A few dressed operators in place of all of T1 and T2: 8 electrons in 6 orbitals of trans-diazene with its H1–N2–N3–H4 dihedral at 130°

trans-diazene (H₂N₂, SMILES [H]/N=N/[H], with its heavy atoms numbered from the left), turned about its N2–N3 bond so that the dihedral H1–N2–N3–H4 is 130° (from 180°). Bond lengths in Å: N2–N3 1.23; N3–H4 1.04. We keep 8 electrons in 6 atom-centred combinations of RHF/6-31G orbitals, and freeze the other 8. They are 1 = sp(N3→H4), 2 = s(H4), 3 = sp(N2), 4 = sp(N3), 5 = p(N2), 6 = p(N3).

H = Σ h_pq E_pq + ½ Σ (pq|rs)(E_pq E_rs − δ_qr E_ps), where E_pq = a_p†a_q + b_p†b_q, and a and b annihilate up and down electrons. Our bounds are for this finite model, defined by these rounded integrals, with h_pq = h_qp, (pq|rs) = (qp|rs) = (rs|pq) and all others zero. Repulsion integrals under 4 were replaced by their mean field. All energies are in millihartree.
h11 = −4194, h22 = −2836, h33 = −3453, h44 = −3856, h55 = −3376, h66 = −3851, h12 = −398, h13 = −33, h14 = −124, h15 = −39, h16 = −36, h23 = −7, h24 = −112, h25 = 7, h26 = −61, h34 = 102, h35 = 2, h36 = 8, h45 = 12, h46 = 7, h56 = −61
(11|11) = 944, (11|22) = 514, (11|33) = 327, (11|44) = 645, (11|55) = 352, (11|66) = 712, (22|22) = 793, (22|33) = 259, (22|44) = 361, (22|55) = 259, (22|66) = 400, (33|33) = 792, (33|44) = 287, (33|55) = 647, (33|66) = 324, (44|44) = 790, (44|55) = 324, (44|66) = 647, (55|55) = 723, (55|66) = 365, (66|66) = 724
(12|12) = 15, (14|14) = 51, (16|16) = 74, (24|24) = 10, (26|26) = 6, (35|35) = 79, (46|46) = 80, (56|56) = 6
(11|13) = −16, (11|14) = 39, (11|15) = −5, (11|16) = 7, (11|23) = −5, (11|34) = −4, (11|35) = 5, (11|56) = −22, (22|12) = 33, (22|13) = −7, (22|14) = 25, (22|16) = 19, (22|23) = −15, (22|24) = −43, (22|26) = 17, (22|35) = 11, (22|46) = 14, (22|56) = −4, (33|14) = −17, (33|23) = 10, (33|56) = −20, (44|12) = −21, (44|14) = 11, (44|16) = 17, (44|23) = −4, (44|24) = 32, (44|26) = −7, (44|56) = −19, (55|14) = −21, (55|16) = 6, (55|23) = 6, (55|24) = 6, (55|34) = −6, (55|35) = −6, (55|56) = −18, (66|12) = −12, (66|13) = −6, (66|14) = 17, (66|16) = 6, (66|24) = 17, (66|26) = −6, (66|34) = −7, (66|46) = −6, (66|56) = −18
(12|14) = 5, (12|24) = −5, (14|24) = −7, (14|34) = 4, (14|46) = 5, (14|56) = −4, (15|16) = −5, (15|46) = −4, (16|26) = 5, (16|35) = 6, (16|36) = −4, (16|45) = −4, (16|46) = 38, (24|46) = −4, (26|46) = 9, (35|36) = −6, (35|45) = −4, (35|46) = 5, (36|46) = −4, (45|46) = −6

Can we bound the energy E of the lowest singlet to within 0.2 with a few well-chosen sums of cubic operators? The variational 2-RDM (two-electron reduced density matrix) lower bound, or bootstrap, is a semidefinite program. Its unknowns are the one- and two-body moments (expectation values), and it minimizes ⟨H⟩ under conditions that the true state meets. The moments that it finds, the minimizer, need not be those of any state. They can be taken real, and averaged over spin rotations. We start with the sum rules ⟨N⟩ = 8, ⟨E_pq N⟩ = 8⟨E_pq⟩ and ⟨S²⟩ = 0, and with ⟨O†O⟩ ≥ 0 for every O that removes two electrons (the P condition), adds two (Q) or moves one (G). The three-index conditions T1 and T2 are large, so we impose them only on a few chosen operators, such as eigenvectors of their matrices at the current minimizer. Each can give a separate inequality, or a row of a small matrix, which covers their combinations too. At each step we try further conditions, shortlist them by their results, and from that list keep the cheapest that meets the target, or else the cheapest that gains at least half as much as the best.

For orbital 1, say, α1 = a1†a1, β1 = b1†b1, α1′ = 1 − α1, n1 = E11, m1 = 2 − n1, q1 = n1 − 1, and S1 is its spin. A configuration lists the number of electrons in each orbital. The upper bound comes from a trial state, here the lowest singlet eigenvector, at −17672.352. Its main configurations, with their weights rounded down, are 112211 40.6%, 202211 23.8%, 112202 7.9%, 022211 7.2%, 112220 7.0%, 202220 5.4%. Numbers are computed in floating point unless they are called proved. Proved bounds are rounded outwards. Unproved energies and gains can be off by 1 in their last digit, as we round them so that they add up. Working uses the printed numbers, an expectation value given without working uses the unrounded moments, and a 0 may be a small number rounded.

Step 1. P, Q and G give −17675.422, which leaves a gap of 3.070. We show a few of the moments, rounded, in units of 10⁻⁴. We mostly pick ones that differ a lot from the trial state's, or that a test below depends on.
moment | meaning | trial state | minimizer
S1·S5 | spin correlation of sp(N3→H4) and p(N2) | −234 | −324
S1·S6 | spin correlation of sp(N3→H4) and p(N3) | 203 | 297
S2·S5 | spin correlation of s(H4) and p(N2) | 187 | 278
S2·S6 | spin correlation of s(H4) and p(N3) | −224 | −315
S5·S6 | spin correlation of p(N2) and p(N3) | −5390 | −5398
E14² | a pair from sp(N3) to sp(N3→H4) | −121 | −177
E64² | a pair from sp(N3) to p(N3) | −253 | −310
Against the trial state, the minimizer changes the terms of H that move no electrons by −3.81. Among the others, it saves most on moving a pair from sp(N3) to p(N3) (−0.46), then a pair from sp(N3) to sp(N3→H4) (−0.29), then a pair from sp(N3→H4) to p(N3) (−0.20).

Erdahl's T1 condition is ⟨O†O + OO†⟩ ≥ 0 for any sum O of products of three annihilators. The three-body terms cancel. T2 is like T1, but for products of a creator followed by two annihilators.
We count one eigenvector for each spin multiplet, and mark the quartets with a star. T1's lowest eigenvalues are −23, −20, −19, −16, −13, −12, −7.8. T2's lowest eigenvalues are −47, −44, −42, −39, −37, −36, −32. The lowest eigenvector of T2 begins 0.42 a5†b6a2 + 0.38 a6†b6a1 + 0.30 b5†b6b2 + 0.26 b6†b6b1 − 0.22 a1†b6a6. These terms carry 53% of its weight, and on their own give ⟨O†O + OO†⟩ = 538, so the small terms are what makes it negative.

To find the numbered tests, we scan thousands of simple three-index inequalities at the minimizer, and pick a few that it breaks, favouring short ones with a large estimated gain.

(1) This tests the amplitude for moving two electrons from sp(N3→H4) and p(N2) to s(H4) and p(N3) with the T2 operators u = b6†a5a6, v = b1†a1a5 and w = b1†a2a6, writing (u,v) for ⟨u†v + vu†⟩.
(u,u) = ⟨α5α6β6′ + α5′α6′β6⟩ = ⟨β6 + α5α6 − α5β6 − α6β6⟩ = 5004 + 51 − 3649 − 1393 = 13
(v,v) = ⟨α1β1′α5 + α1′β1α5′⟩ = ⟨β1 − α1β1 + α1α5 − β1α5⟩ = 6188 − 3358 + 3073 − 3289 = 2614
(w,w) = ⟨β1′α2α6 + β1α2′α6′⟩ = ⟨β1 − β1α2 − β1α6 + α2α6⟩ = 6188 − 2858 − 2920 + 1891 = 2301
(u,v) = ⟨a1†b6†b1a6⟩ = −198
(u,w) = ⟨−a2†b6†b1a5⟩ = −110
(v,w) = ⟨a2†a6†a5a1⟩ = 2188
For O = 19u + 3v − 2w, (O,O) = 361(13) + 9(2614) + 4(2301) + 114(−198) − 76(−110) − 12(2188) = −3045, which is impossible. The trial state gives 2418.

T2′ extends T2 by letting each of its two squares add its own single annihilators, on any of the same orbitals, to O. Three sets in braces give the orbitals for each of O's three factors. Eigenvectors halfway to the trial state are taken at the mean of its moments and the minimizer's.
A condition's cost is its number of Lagrange multipliers: one for an equation or inequality, and r(r + 1)/2 for each spin block with r rows, which makes 2034 for P, Q and G. Its gain is the rise in the bound when we add it and solve again.
condition | cost | gain
lowest T1 eigenvector | 1 | 0.220
5 lowest T1 eigenvectors as separate inequalities | 5 | 0.499
5 lowest T2 eigenvectors as separate inequalities | 5 | 0.839
(1) with any coefficients | 6 | 0.055
10 lowest T1 eigenvectors as separate inequalities | 10 | 0.587
10 lowest T2 eigenvectors as separate inequalities | 10 | 0.960
5 lowest T1 eigenvectors as one matrix | 15 | 0.607
5 lowest T2 eigenvectors as one matrix | 15 | 0.918
5 lowest T2 eigenvectors halfway to the trial state as one matrix | 15 | 1.061
T1 on {1}{1,2}{2,5,6} | 39 | 0.052
T2′ on the commutators [H, a_p] | 171 | 0.000
We keep the 5 lowest T2 eigenvectors as separate inequalities, and the gap falls to 2.231.

Step 2. The unit is now 10⁻⁵.
moment | meaning | trial state | minimizer
m4 | holes in sp(N3) | 447 | 727
q5 | excess electrons in p(N2) | 232 | 489
S1·S2 | spin correlation of sp(N3→H4) and s(H4) | −41672 | −41966
E65q1 | an electron from p(N2) to p(N3), times excess electrons in sp(N3→H4) | 21339 | 21622
E61E64 | electrons from sp(N3→H4) to p(N3) and from sp(N3) to p(N3) | −361 | −1030

T1's lowest eigenvalues are −243, −187, −112, −110, −73, −52, −32. T2's lowest eigenvalues are −378, −311, −302, −276*, −267, −250, −234. The lowest eigenvector of T2 begins 0.32 a6†b1a1 − 0.28 a6†b2a2 + 0.27 a5†b2a2 − 0.21 a5†b1a1 − 0.20 a6†a6b5. These terms carry 34% of its weight, and on their own give ⟨O†O + OO†⟩ = 3212.

(2) This tests the amplitude for moving an electron from p(N2) to p(N3) with the T2 operators u = b5†a1a2, v = b6†a1a2 and w = b5†a1a6.
(u,u) = ⟨α1α2β5′ + α1′α2′β5⟩ = ⟨β5 + α1α2 − α1β5 − α2β5⟩ = 79
(v,v) = ⟨α1α2β6′ + α1′α2′β6⟩ = ⟨β6 + α1α2 − α1β6 − α2β6⟩ = 316
(w,w) = ⟨α1β5′α6 + α1′β5α6′⟩ = ⟨β5 − α1β5 + α1α6 − β5α6⟩ = 12091
(u,v) = ⟨b6†b5 − b6†b5α1 − b6†b5α2⟩ = −175
(u,w) = ⟨a6†a2α1 − a6†a2β5⟩ = 449
(v,w) = ⟨−a6†b6†b5a2⟩ = −1511
For O = 16u + 12v + w, (O,O) = 256(79) + 144(316) + 12091 + 384(−175) + 32(449) + 24(−1511) = −11277, which is impossible. The trial state gives 20649. Mixing in 11277/31926 ≈ 35% of the trial state would repair it, so alone it can close at most that much of the gap.

To search for good orbitals for a type of condition, we estimate the gains of many choices, solve with up to three of the most promising, and list the best. Other candidates may just take the orbitals of a numbered test. In all we solve with 11 conditions, and list 10.
condition | cost | gain
lowest T1 eigenvector | 1 | 0.070
lowest T2 eigenvector | 1 | 0.103
(2) alone | 1 | 0.011
5 lowest T1 eigenvectors as separate inequalities | 5 | 0.170
5 lowest T2 eigenvectors as separate inequalities | 5 | 0.238
9 lowest T1 eigenvectors as separate inequalities | 9 | 0.174
5 lowest T2 eigenvectors as one matrix | 11 | 0.327
5 lowest T1 eigenvectors as one matrix | 15 | 0.240
5 lowest T2 eigenvectors in one matrix with those kept | 46 | 0.470
T2 on {2,5,6}†{1}{1,2} | 51 | 0.005
We keep the 5 lowest T2 eigenvectors as separate inequalities, and the gap falls to 1.993.

Step 3. The unit is now 10⁻⁴.
moment | meaning | trial state | minimizer
m4 | holes in sp(N3) | 45 | 71
q5 | excess electrons in p(N2) | 23 | 43
S4·S5 | spin correlation of sp(N3) and p(N2) | −2 | −9
E14 | an electron from sp(N3) to sp(N3→H4) | 31 | 41
E61E64 | electrons from sp(N3→H4) to p(N3) and from sp(N3) to p(N3) | −36 | −75

T1's lowest eigenvalues are −15, −14, −9.5, −7.7, −6.7, −4.4, −3.5. T2's lowest eigenvalues are −29, −28, −25, −21, −19, −19, −18*. The lowest eigenvector of T2 begins 0.26 a5†b2a2 − 0.25 a1†b2a2 − 0.24 a5†b6a6 − 0.24 a5†b1a1 + 0.24 b5†b2b1. These terms carry 30% of its weight, and on their own give ⟨O†O + OO†⟩ = 464.

condition | cost | gain
lowest T1 eigenvector | 1 | 0.097
5 lowest T1 eigenvectors as separate inequalities | 5 | 0.183
5 lowest T2 eigenvectors as separate inequalities | 5 | 0.306
5 lowest T2 eigenvectors halfway to the trial state as one matrix | 11 | 0.381
5 lowest T1 eigenvectors as one matrix | 15 | 0.213
5 lowest T2 eigenvectors as one matrix | 15 | 0.387
7 lowest T1 eigenvectors as one matrix | 28 | 0.265
5 lowest T2 eigenvectors in one matrix with those kept | 106 | 0.627
T2′ on the commutators [H, a_p] | 171 | 0.000
We keep the 5 lowest T2 eigenvectors halfway to the trial state as one matrix, and the gap falls to 1.612.

Step 4.
moment | meaning | trial state | minimizer
m4 | holes in sp(N3) | 45 | 75
S1·S5 | spin correlation of sp(N3→H4) and p(N2) | −234 | −261
S1·S6 | spin correlation of sp(N3→H4) and p(N3) | 203 | 230
E14 | an electron from sp(N3) to sp(N3→H4) | 31 | 47
E64² | a pair from sp(N3) to p(N3) | −253 | −294
Against the trial state, the minimizer changes the terms of H that move no electrons by −1.51. Among the others, it saves most on moving an electron from sp(N3) to sp(N3→H4) (−0.48), then a pair from sp(N3) to p(N3) (−0.33), then a pair from sp(N3) to sp(N3→H4) (−0.29).

T1's lowest eigenvalues are −13, −10, −9.2, −5.0, −4.2, −2.5, −1.5. T2's lowest eigenvalues are −21, −19, −18, −17, −16, −15*, −15. The lowest eigenvector of T2 begins 0.31 a2†b5a5 + 0.18 a6†b5a2 + 0.17 a1†b6a1 + 0.16 a2†b4a2 − 0.16 a2†a6b2. These terms carry 21% of its weight, and on their own give ⟨O†O + OO†⟩ = 542.

condition | cost | gain
lowest T1 eigenvector | 1 | 0.072
lowest T2 eigenvector | 1 | 0.080
5 lowest T1 eigenvectors as separate inequalities | 5 | 0.138
5 lowest T2 eigenvectors as separate inequalities | 5 | 0.347
8 lowest T1 eigenvectors as separate inequalities | 8 | 0.138
5 lowest T1 eigenvectors as one matrix | 15 | 0.199
5 lowest T2 eigenvectors as one matrix | 15 | 0.373
5 lowest T2 eigenvectors in one matrix with those kept | 174 | 0.637
We keep the 5 lowest T2 eigenvectors as separate inequalities, and the gap falls to 1.265.

Step 5.
moment | meaning | trial state | minimizer
S1·S5 | spin correlation of sp(N3→H4) and p(N2) | −234 | −294
S1·S6 | spin correlation of sp(N3→H4) and p(N3) | 203 | 256
S2·S6 | spin correlation of s(H4) and p(N3) | −224 | −282
E14² | a pair from sp(N3) to sp(N3→H4) | −121 | −164
E64² | a pair from sp(N3) to p(N3) | −253 | −280

T1's lowest eigenvalues are −10, −8.3, −6.7, −5.5, −2.9, −1.5. T2's lowest eigenvalues are −18, −16, −15, −14, −13, −12, −12*. The lowest eigenvector of T2 begins 0.26 a5†b2a2 + 0.25 a6†b5a1 − 0.22 a5†b1a1 − 0.22 a6†b5a5 + 0.21 b6†b2b1. These terms carry 27% of its weight, and on their own give ⟨O†O + OO†⟩ = 283.

condition | cost | gain
lowest T1 eigenvector | 1 | 0.041
5 lowest T1 eigenvectors as separate inequalities | 5 | 0.087
5 lowest T2 eigenvectors as separate inequalities | 5 | 0.183
6 lowest T1 eigenvectors as separate inequalities | 6 | 0.087
5 lowest T1 eigenvectors as one matrix | 15 | 0.157
5 lowest T2 eigenvectors as one matrix | 15 | 0.222
5 lowest T2 eigenvectors halfway to the trial state as one matrix | 15 | 0.215
5 lowest T2 eigenvectors in one matrix with those kept | 279 | 0.495
We keep the 5 lowest T2 eigenvectors in one matrix with those kept, and the gap falls to 0.770.

Step 6.
moment | meaning | trial state | minimizer
m3 | holes in sp(N2) | 61 | 71
q5 | excess electrons in p(N2) | 23 | −30
q6 | excess electrons in p(N3) | 10 | 67
E14 | an electron from sp(N3) to sp(N3→H4) | 31 | 35
E61 | an electron from sp(N3→H4) to p(N3) | −241 | −336

T1's lowest eigenvalues are −4.3, −2.0, −1.7, −1.3, −0.1. T2's lowest eigenvalues are −7.4, −7.1, −6.8, −6.2, −5.8, −5.6, −5.5. The lowest eigenvector of T2 begins 0.24 a6†b5a1 + 0.22 a2†b2a2 − 0.19 a1†b2a2 − 0.19 a6†b6a1 + 0.17 b6†b5b1. These terms carry 21% of its weight, and on their own give ⟨O†O + OO†⟩ = 387.

condition | cost | gain
5 lowest T1 eigenvectors as separate inequalities | 5 | 0.049
5 lowest T2 eigenvectors as separate inequalities | 5 | 0.101
3 lowest T1 eigenvectors halfway to the trial state as one matrix | 6 | 0.059
10 lowest T2 eigenvectors as separate inequalities | 10 | 0.119
5 lowest T1 eigenvectors as one matrix | 15 | 0.061
5 lowest T2 eigenvectors as one matrix | 15 | 0.121
5 lowest T2 eigenvectors in one matrix with those kept | 409 | 0.182
We keep the 5 lowest T2 eigenvectors as separate inequalities, and the gap falls to 0.669.

We stop here, at our limit of six steps.

These six additions cost 310, and fall short of the target. Leaving out each addition in turn would lose 0.000, 0.000, 0.000, 0.000, 0.565 and 0.101. For comparison, P, Q and G would leave 1.752 with all of T1 at a cost of 2695, or 0.034 with all of T2′ at a cost of 30201.

For the conditions that we kept, the Lagrange multipliers write H as a constant plus terms with nonnegative expectation values (a sum-of-squares certificate, too long to print). Rounding them and the trial state, checking in exact arithmetic and rounding the result outwards proves −17673.022 ≤ E ≤ −17672.352.
Evaluating the certificate in the trial state shows where the remaining gap is, rounded so as to add up: 0.021 in P, 0.143 in Q, 0.134 in G, 0.316 in step 5's addition and 0.055 in step 6's addition. The other conditions have under 0.001 each.